Anticommutation bounds for the Kitaev model in a field on an 8-site fragment of the square lattice

With Pauli matrices X, Y, Z on 8 sites, H is the sum of
−2XᵢXⱼ on i–j = 1–2, 3–4, 6–7
−YᵢYⱼ on i–j = 1–6, 2–3, 7–8
−2ZᵢZⱼ on i–j = 2–7, 3–8, 5–6
−2Zᵢ on every site
Bound its lowest eigenvalue E₀.

Bounds, including those on the stars' eigenvalues, are rounded outwards (lower ones down, upper ones up). Percentages come from the printed bounds.

The 17 terms alone give E₀ ≥ −14×2 − 3×1 = −31. If strings P anticommute in pairs, (Σ cP)² = Σ c². Split H into such groups, and add up their minima:
  −2X₁X₂ − Y₁Y₆ − 2Z₁ ≥ −3
  −2X₃X₄ − Y₂Y₃ − 2Z₃ ≥ −3
  −2X₆X₇ − Y₇Y₈ − 2Z₂Z₇ ≥ −3
  the 8 terms left, one by one, ≥ −16
So E₀ ≥ −3×3 − 8×2 ≥ −25.000.

Halving some terms between two groups does better:
  −X₁X₂ − 0.5Y₁Y₆ − 2Z₁ ≥ −√5.25
  −X₁X₂ − 0.5Y₂Y₃ − 2Z₂ ≥ −√5.25
  −X₃X₄ − 0.5Y₂Y₃ − 2Z₃Z₈ ≥ −√5.25
  −X₃X₄ − 2Z₃ ≥ −√5
  −X₆X₇ − 0.5Y₁Y₆ − 2Z₆ ≥ −√5.25
  −X₆X₇ − 0.5Y₇Y₈ − 2Z₂Z₇ ≥ −√5.25
  −0.5Y₇Y₈ − 2Z₈ ≥ −√4.25
  the 4 terms left, one by one, ≥ −8
So E₀ ≥ −5×√5.25 − √5 − √4.25 − 4×2 ≥ −23.755.

Or split H into stars, each with the field on a site and half of each of its bonds. Their lowest eigenvalues are at least −2.292 for {1}, −3.202 for {2,3,6,7}, −2.237 for {4}, −3 for {5} and −3.042 for {8}, so E₀ ≥ −23.379.

From above, take a stabilizer state with Z₁ = Z₂ = Z₃ = Z₄ = Z₅ = Z₆ = Z₇ = Z₈ = +1. Then Z₂Z₇ = Z₂·Z₇ = +1, Z₃Z₈ = Z₃·Z₈ = +1 and Z₅Z₆ = Z₅·Z₆ = +1. The other 6 terms average 0, as each anticommutes with one of these (X₁X₂ with Z₁, X₃X₄ with Z₃, X₆X₇ with Z₆, Y₁Y₆ with Z₁, Y₂Y₃ with Z₂, Y₇Y₈ with Z₇). So E₀ ≤ −11×2 = −22.

Diagonalization certifies −23.09620 ≤ E₀ ≤ −23.09619. Relative to that upper bound, the groups are 2.9% off, the stars 1.2% and the stabilizer state 4.7%. A moment bound minimizes ⟨H⟩ requiring only ⟨O†O⟩ ≥ 0, for O in the span of 1 and:
  the 24 single Paulis (78 moments after symmetry): E₀ ≥ −23.637, 2.3% off
  the 17 terms, knowing only which anticommute (Lovász): E₀ ≥ −23.227, 0.57% off
  the terms, with their true products (118 moments): E₀ ≥ −23.134, 0.16% off
  + all strings on a site or bond (646 moments, 0.2 s): E₀ ≥ −23.09626, <0.001% off
  + products of touching terms (787 moments, 0.2 s): E₀ ≥ −23.09621, <0.001% off
  + products of any two terms (1852 moments, 3 s): E₀ ≥ −23.09620, <0.001% off

Uncertified means of each type of term:
term | Lovász | last relaxation | a ground state
XX | 0.314 | 0.291 | 0.291
YY | 0.165 | 0.131 | 0.131
ZZ | 0.939 | 0.933 | 0.933
Z | 0.951 | 0.960 | 0.960